Bazley's projection for a perturbed oscillator in two dimensions

(a) A particle in two dimensions has H = −∇² + V with V = V₀ + P, V₀ = r² and P = 12/(r² + 4) (ħ²/2m = 1). E₀ is its lowest energy. Bound E₀ from below using only matrix elements of 1/P.
(b) As in (a), with V₀ = 4r².

Bounds are rounded outwards (lower ones down, upper ones up). Gaps and percentages come from the rounded numbers as printed.

(a) The ground state has no node, so work among radial states. Here ∇²ψ = ψ″ + ψ′/r, with weight r.

With V₀ alone the levels are eₙ = 4n + 2, so E₀ ≥ 2. As P > 0, Cauchy–Schwarz gives P ≥ Σ|φᵢ⟩(M⁻¹)ᵢⱼ⟨φⱼ| over the first few eigenfunctions, with Mᵢⱼ = (φᵢ, φⱼ/P). This leaves all other levels unmoved. Here 1/P = r²/12 + 1/3. In units of ‖φ₀‖², integrals are averages over e^(−r²), with ⟨rⁿ⁺²⟩/⟨rⁿ⟩ = (n + 2)/2.

Start with φ₀ = e^(−r²/2):
  M₀₀ = ⟨1/3 + r²/12⟩ = 1/3 + 1/12 = 5/12
The lowest level moves to 2 + 12/5 = 22/5, which is under e₁ = 6 and so bounds E₀.

Add φ₁ = (1 − r²)e^(−r²/2), of energy 6 and squared norm 1:
  M₀₁ = ⟨1/3 − r²/4 − r⁴/12⟩ = 1/3 − 1/4 − 1/6 = −1/12
  M₁₁ = ⟨1/3 − 7r²/12 + r⁴/6 + r⁶/12⟩ = 1/3 − 7/12 + 1/3 + 1/2 = 7/12
On this span the operator is diag(e) + M⁻¹diag(‖φ‖²) = [[76/17, 6/17], [6/17, 132/17]]. Its characteristic equation 17E² − 208E + 588 = 0 has no root below 4.43319, which is under e₂ = 10 and so bounds E₀.

Add φ₂ = (1 − 2r² + r⁴/2)e^(−r²/2), of energy 10 and squared norm 1:
  M₀₂ = ⟨1/3 − 7r²/12 + r⁶/24⟩ = 1/3 − 7/12 + 1/4 = 0
  M₁₂ = ⟨1/3 − 11r²/12 + 7r⁴/12 + r⁶/24 − r⁸/24⟩ = 1/3 − 11/12 + 7/6 + 1/4 − 1 = −1/6
  M₂₂ = ⟨1/3 − 5r²/4 + 4r⁴/3 − r⁶/4 − r⁸/12 + r¹⁰/48⟩ = 1/3 − 5/4 + 8/3 − 3/2 − 2 + 5/2 = 3/4
On this span the operator is diag(e) + M⁻¹diag(‖φ‖²) = [[640/143, 54/143, 12/143], [54/143, 1128/143, 60/143], [12/143, 60/143, 1634/143]]. Its characteristic equation 143E³ − 3402E² + 25204E − 57336 = 0 has no root below 4.43403, which is under e₃ = 14 and so bounds E₀.

Upper bound. Take ψ = (4 + r²)φ with φ = e^(−7r²/12), where the prefactor cancels the denominator of P. Averaging over the normalized φ², ⟨rⁿ⁺²⟩/⟨rⁿ⟩ = 3(n + 2)/7, so ⟨r²⟩ = 6/7, ⟨r⁴⟩ = 72/49 and ⟨r⁶⟩ = 1296/343. Then
  norm = ⟨r⁴ + 8r² + 16⟩ = 72/49 + 48/7 + 16 = 1192/49
  kinetic = ⟨49r⁶/36 + 56r⁴/9 + 64r²/9⟩ = 36/7 + 64/7 + 128/21 = 428/21
  potential = ⟨r⁶ + 8r⁴ + 28r² + 48⟩ = 1296/343 + 576/49 + 24 + 48 = 30024/343
and E₀ ≤ (428/21 + 30024/343)/(1192/49) = 27761/6258 < 4.43609.

So 4.43403 ≤ E₀ ≤ 4.43609, a gap of 0.085% of the shift that P causes (2.43). Numerically (uncertified) E₀ ≈ 4.434100. On the same scale the lower bounds 2.00000, 4.40000, 4.43319 and 4.43403 miss it by 100%, 1.4%, 0.037% and 0.0029%, and the upper by 0.082%.

(b) With V₀ alone the levels are eₙ = 2(4n + 2), so E₀ ≥ 4. Here 1/P = r²/12 + 1/3. In units of ‖φ₀‖², integrals are averages over e^(−2r²), with ⟨rⁿ⁺²⟩/⟨rⁿ⟩ = (n + 2)/4.

Start with φ₀ = e^(−r²):
  M₀₀ = ⟨1/3 + r²/12⟩ = 1/3 + 1/24 = 3/8
The lowest level moves to 4 + 8/3 = 20/3, which is under e₁ = 12 and so bounds E₀.

Add φ₁ = (1 − 2r²)e^(−r²), of energy 12 and squared norm 1:
  M₀₁ = ⟨1/3 − 7r²/12 − r⁴/6⟩ = 1/3 − 7/24 − 1/12 = −1/24
  M₁₁ = ⟨1/3 − 5r²/4 + r⁴ + r⁶/3⟩ = 1/3 − 5/8 + 1/2 + 1/4 = 11/24
On this span the operator is diag(e) + M⁻¹diag(‖φ‖²) = [[328/49, 12/49], [12/49, 696/49]]. Its characteristic equation 49E² − 1024E + 4656 = 0 has no root below 6.6859, which is under e₂ = 20 and so bounds E₀.

Add φ₂ = (1 − 4r² + 2r⁴)e^(−r²), of energy 20 and squared norm 1:
  M₀₂ = ⟨1/3 − 5r²/4 + r⁴/3 + r⁶/6⟩ = 1/3 − 5/8 + 1/6 + 1/8 = 0
  M₁₂ = ⟨1/3 − 23r²/12 + 17r⁴/6 − r⁶/2 − r⁸/3⟩ = 1/3 − 23/24 + 17/12 − 3/8 − 1/2 = −1/12
  M₂₂ = ⟨1/3 − 31r²/12 + 6r⁴ − 11r⁶/3 + r¹⁰/3⟩ = 1/3 − 31/24 + 3 − 11/4 + 5/4 = 13/24
On this span the operator is diag(e) + M⁻¹diag(‖φ‖²) = [[4144/619, 156/619, 24/619], [156/619, 8832/619, 216/619], [24/619, 216/619, 13556/619]]. Its characteristic equation 619E³ − 26532E² + 343184E − 1293504 = 0 has no root below 6.68624, which is under e₃ = 28 and so bounds E₀.

Upper bound. Take ψ = (4 + r²)φ with φ = e^(−9r²/8), where the prefactor cancels the denominator of P. Averaging over the normalized φ², ⟨rⁿ⁺²⟩/⟨rⁿ⟩ = 2(n + 2)/9, so ⟨r²⟩ = 4/9, ⟨r⁴⟩ = 32/81 and ⟨r⁶⟩ = 128/243. Then
  norm = ⟨r⁴ + 8r² + 16⟩ = 32/81 + 32/9 + 16 = 1616/81
  kinetic = ⟨81r⁶/16 + 63r⁴/2 + 49r²⟩ = 8/3 + 112/9 + 196/9 = 332/9
  potential = ⟨4r⁶ + 32r⁴ + 76r² + 48⟩ = 512/243 + 1024/81 + 304/9 + 48 = 23456/243
and E₀ ≤ (332/9 + 23456/243)/(1616/81) = 8105/1212 < 6.68730.

So 6.68624 ≤ E₀ ≤ 6.68730, a gap of 0.039% of the shift that P causes (2.69). Numerically (uncertified) E₀ ≈ 6.686258. On the same scale the lower bounds 4.00000, 6.66666, 6.68590 and 6.68624 miss it by 100%, 0.73%, 0.013% and 0.00067%, and the upper by 0.039%.